A one-dimensional cluster A₃BC with contact forces

The real line holds three bosons A of mass 1, one particle B of mass 5 and one particle C of mass 3. H = Σpᵢ²/2mᵢ + Σgᵢⱼδ(xᵢ − xⱼ) over ten pairs (ħ = 1), where g(AA) = 1, g(AB) = 2, g(AC) = −3 and g(BC) = −3. Is A₃BC stable, and where is the bottom E of its spectrum?

Decimal bounds are rounded outwards (lower ones down, upper ones up). Percentages come from the printed bounds.

A pair of reduced mass μ has the cusp exp(−κ|x|), with κ = −μg: κ(AA) = −1 × 1/2 = −1/2, κ(AB) = −2 × 5/6 = −5/3, κ(AC) = 3 × 3/4 = 9/4 and κ(BC) = 3 × 15/8 = 45/8. So AC is bound at −½ × 9/4 × 3 = −27/8 and BC is bound at −½ × 45/8 × 3 = −135/16.

Hall–Post: the internal kinetic energy is the sum of the pairs' relative ones with weights (mᵢ + mⱼ)/11, and each weight divides that pair's energy. Dropping the AA and AB repulsion leaves E ≥ −3 × (27/8)/(4/11) − (135/16)/(8/11) = −5049/128 ≥ −39.4454.

Barta: E is at least the least Hψ/ψ of any positive ψ. The product ψ of the ten cusps cancels every δ, and decays in each gap at the rate a = Σκ of the pairs spanning it. With vᵢ = −∂ᵢ ln ψ/mᵢ, the ten orderings up to reflection have
ordering | a | v | Hψ/ψ = −Σ½mv²
AAABC | −5/12, 1/6, 7/4, 99/8 | 5/12, −7/12, −19/12, −17/8, 33/8 | −3679/96
AAACB | −5/12, 1/6, 7/4, 5/8 | 5/12, −7/12, −19/12, 3/8, 1/8 | −169/96
AABAC | −5/12, 1/6, 179/24, 99/8 | 5/12, −7/12, −35/24, −59/12, 33/8 | −12437/288
AABCA | −5/12, 1/6, 179/24, −5/12 | 5/12, −7/12, −35/24, 21/8, −5/12 | −4607/288
AACAB | −5/12, 1/6, 85/24, 5/8 | 5/12, −7/12, −9/8, 35/12, 1/8 | −619/96
AACBA | −5/12, 1/6, 85/24, −5/12 | 5/12, −7/12, −9/8, 19/24, −5/12 | −1097/288
ABAAC | −5/12, 85/24, 179/24, 99/8 | 5/12, −19/24, −47/12, −59/12, 33/8 | −13517/288
ABACA | −5/12, 85/24, 179/24, −5/12 | 5/12, −19/24, −47/12, 21/8, −5/12 | −5687/288
ACAAB | −5/12, 179/24, 85/24, 5/8 | 5/12, −21/8, 47/12, 35/12, 1/8 | −2149/96
BAAAC | 5/8, 85/24, 179/24, 99/8 | −1/8, −35/12, −47/12, −59/12, 33/8 | −4759/96
The least value, in BAAAC, proves E ≥ −4759/96 ≥ −49.5730. The rate between A and A₂BC is −5/12, so ψ is not normalizable and is no trial state.

The v need not be a gradient. Squaring ∂ᵢ + mᵢvᵢ proves E ≥ −max Σ½mv² whenever the separation speeds of two neighbours, before and after their exchange, add up to at least −2g: −2 for AA, −4 for AB, 6 for AC and 6 for BC. The optimum rounds to this, with v reversed and negated in mirror images.
ordering | v | Σ½mv²
AAABC | 0.01, −0.08, −1.08, −1.16, 2.33 | 12.0938
AAACB | −0.59, −1.59, −2.59, −0.97, 1.54 | 12.1325
AABAC | 0, 0, −0.14, −4.06, 1.6 | 12.1308
AABCA | 0, −0.97, −1.32, 1.82, 2.16 | 12.12785
AACAB | −1.45, −2.45, −0.79, 3.59, 0.53 | 12.13495
AACBA | −1.35, −2.35, −1.39, 1.47, 0.53 | 12.11335
ABAAC | 0, 0, −2.17, −3.17, 1.78 | 12.1315
ABACA | 0, −0.3, −3.95, 1.09, 2.14 | 12.0982
ACAAB | −2.24, −1.09, 3.25, 2.25, 0 | 12.10345
BAAAC | 0, −0.93, −1.93, −2.93, 1.92 | 12.11695
In AABCA, for instance, AA has 2 × (−0.97) = −1.94, AB has −0.35 − 3.65 = −4 with ABACA, BC has 3.14 + 2.86 = 6 with AACBA and CA has 0.34 + 5.66 = 6 with AABAC. Hence E ≥ −12.13495.

For an upper bound, let the rate in a gap depend freely on the two groups that it separates: a = 0.43 for A–A₂BC, 4.2 for B–A₃C, 9.2 for C–A₃B, 1.6 for A₂–ABC, 5.7 for AB–A₂C, 7.4 for AC–A₂B and 3.1 for BC–A₃.
ordering | probability | v | Σ½mv² | contacts Σga
AAABC | 0.0353 | −0.43, −1.17, −1.5, −1.22, 46/15 | 19.73 | 0.43 + 1.6 + 6.2 − 27.6 = −19.37
AAACB | 0.0774 | −0.43, −1.17, −1.5, −11/30, 0.84 | 3.868 | 0.43 + 1.6 − 9.3 − 12.6 = −19.87
AABAC | 0.0148 | −0.43, −1.17, −1.16, −1.8, 46/15 | 19.87 | 0.43 + 3.2 + 14.8 − 27.6 = −9.17
AABCA | 0.3167 | −0.43, −1.17, −1.16, 697/300, 0.43 | 12.33 | 0.43 + 3.2 − 22.2 − 1.29 = −19.86
AACAB | 0.0421 | −0.43, −1.17, −41/30, 1.5, 0.84 | 6.468 | 0.43 − 4.8 − 17.1 + 8.4 = −13.07
AACBA | 0.4111 | −0.43, −1.17, −41/30, 1.054, 0.43 | 6.448 | 0.43 − 4.8 − 17.1 + 0.86 = −20.61
ABAAC | 0.0042 | −0.43, −1.054, −1.7, −1.8, 46/15 | 20.04 | 0.86 + 11.4 + 7.4 − 27.6 = −7.94
ABACA | 0.0889 | −0.43, −1.054, −1.7, 697/300, 0.43 | 12.50 | 0.86 + 11.4 − 22.2 − 1.29 = −11.23
ACAAB | 0.0091 | −0.43, −697/300, 1.7, 1.5, 0.84 | 12.52 | −1.29 − 22.2 + 5.7 + 8.4 = −9.39
BAAAC | 0.0004 | −0.84, −1.5, −1.7, −1.8, 46/15 | 20.06 | 8.4 + 5.7 + 7.4 − 27.6 = −6.1
The unrounded entries give E ≤ −9.3541, and sums of 3, 8 and 24 such functions, with identical particles told apart and then symmetrized, give −9.6572, −9.8209 and −9.9589 (3.4 s).

Against E ≤ −9.9589, relative gaps are 296% for Hall–Post, 398% for Barta and 22% for the unrounded v, whose bound is −12.1180 (30 ms). Dropping the AA repulsion lowers that to −13.856. Dropping the AB repulsion lowers that to −16.968.

The same bound on the fragments gives thresholds of at least −11.2670 for A + A₂BC, at least −10.0739 for A₂ + ABC, −135/16 for BC + A₃, at least −7.7500 for B + A₃C, at least −5.9050 for AB + A₂C, −27/8 for AC + A₂B and 0 for C + A₃B. The upper bound is not below the value for A + A₂BC, so stability is left open.